A spin glass with local fields on the square bilayer, repeating every 18 sites

The infinite square bilayer consists of the integer points (x, y, z) with z = 0 or 1, with metric R² = x² + y² + z². Spins σ = ±1 have H = −Σ J σσ′ − Σ η σ, with bonds on the pairs at R² = 1. The couplings have periods (3,0,0) and (0,3,0). A cell's sites are a (0,0,0), b (1,0,0), c (2,0,0), d (0,1,0), e (1,1,0), f (2,1,0), g (0,2,0), h (1,2,0), i (2,2,0), j (0,0,1), k (1,0,1), l (2,0,1), m (0,1,1), n (1,1,1), o (2,1,1), p (0,2,1), q (1,2,1), r (2,2,1). Two letters name a bond, which may cross into the next cell. Unless listed, J = 1 and η = 0.

Sample 1: J = −1 on ab, bk, gp, lr, mp, nq; η = −1 on c, e; η = 1 on d, g; η = −2 on h, r; η = 2 on l.
Sample 2: J = −1 on dm, gh, mo, mp, no, pq; η = −1 on i; η = 1 on a, d, q; η = −2 on k; η = 2 on o.
Sample 3: J = −1 on fi; η = −1 on a, l; η = 1 on q; η = −2 on d, f; η = 2 on r.
Sample 4: J = −1 on ab, cf, ci, fo, gi, gp, jm, jp, lr, no, or; η = −1 on a, b, j; η = 1 on e, m, q; η = −2 on h; η = 2 on d, p.

Bound each sample's ground-state energy per cell, E₀, over all configurations of the infinite lattice.

Per cell, E = −S + 2W, where S is the sum of the strengths |J| and |η|, and W is that sum over the broken (positive) terms. A loop with a negative product of J, or a path [a…b] with a negative product of J and its two end fields, must break one of these terms. If such loops and paths are weighted so that those through each term add to at most its strength, their total weight is at most W. Those tried here repeat no letter, paths have at most 6 terms, and loops must close in the infinite lattice.

Sample 1 has S = 55. Its shortest candidates have 3 terms ([cl], [de], [gh]), and the best weights give W ≥ 3. Breaking cl, de, gh in every cell would pay for these, but gives agpj no break. Allowing up to 4, 5, 6 terms (30, 79, 353 candidates) gives 17/2, 19/2, 10.
The certificate puts weight 1 on [cl], [gh], agpj, abed, ehqn, klrq, [dfe], [lor], bcfonk, dgirpm. So E₀ ≥ −55 + 2·10 = −35.
Setting σ = −1 on the whole cell breaks ab, bk, gp, lr, mp, nq, d, g, l (a single letter is a field), so W = 10 and E₀ = −35. The shortest loops and paths proved 30% of W. A ground state can break terms with spare strength only at zero density, and here these are ac, bh, ci, fi, hi, jk, jl, jm, mn, mo, pq, h, r.

Sample 2 has S = 53. Its shortest candidate has 3 terms ([kq]), and the best weights give W ≥ 1. Breaking kq in every cell would pay for it, but gives admj no break. Allowing up to 4, 5 terms (23, 62 candidates) gives 22/3, 8.
The certificate puts weight 1 on admj, dehg, efon, jkqp, [abk], [dfi], [klo], [omnq]. So E₀ ≥ −53 + 2·8 = −37.
Setting σ = −1 only on m breaks gh, jm, mn, no, pq, i, k, so W = 8 and E₀ = −37. The shortest loops and paths proved 13% of W. Strength is spare on ac, ag, bc, be, bh, cf, ci, cl, gi, gp, hi, hq, ir, jl, kn, lr, mp, or, pr, qr.

Sample 3 has S = 54. Its shortest candidate has 3 terms ([lr]), and the best weights give W ≥ 1. Breaking lr in every cell would pay for it, but gives dfig no break. Allowing up to 4, 5 terms (8, 52 candidates) gives 3, 4.
The certificate puts weight 1 on [lr], efih, [for], [abhq]. So E₀ ≥ −54 + 2·4 = −46.
Setting σ = −1 on the whole cell breaks fi, q, r, so W = 4 and E₀ = −46. The shortest loops and paths proved 25% of W.

Sample 4 has S = 57. Its shortest candidates have 3 terms ([ab], [ad], [be], [eh], [hq]), and the best weights give W ≥ 3. Breaking hq, a, e in every cell would pay for these, but gives admj no break. Allowing up to 4, 5 terms (38, 118 candidates) gives 19/2, 10.
The certificate puts weight 1 on [ab], [eh], bcfe, dfig, ghqp, jknm, klrq, [daj], [hirp], [monq]. So E₀ ≥ −57 + 2·10 = −37.
Setting σ = −1 only on a, c, g, j, l, o breaks ad, bc, dg, gh, jk, kl, mo, b, h, so W = 10 and E₀ = −37. The shortest loops and paths proved 30% of W. Strength is spare on ac, ag, bh, bk, ci, cl, de, dm, en, fo, jl, jp, lo, mp, or, d, p.

All this took 3 s.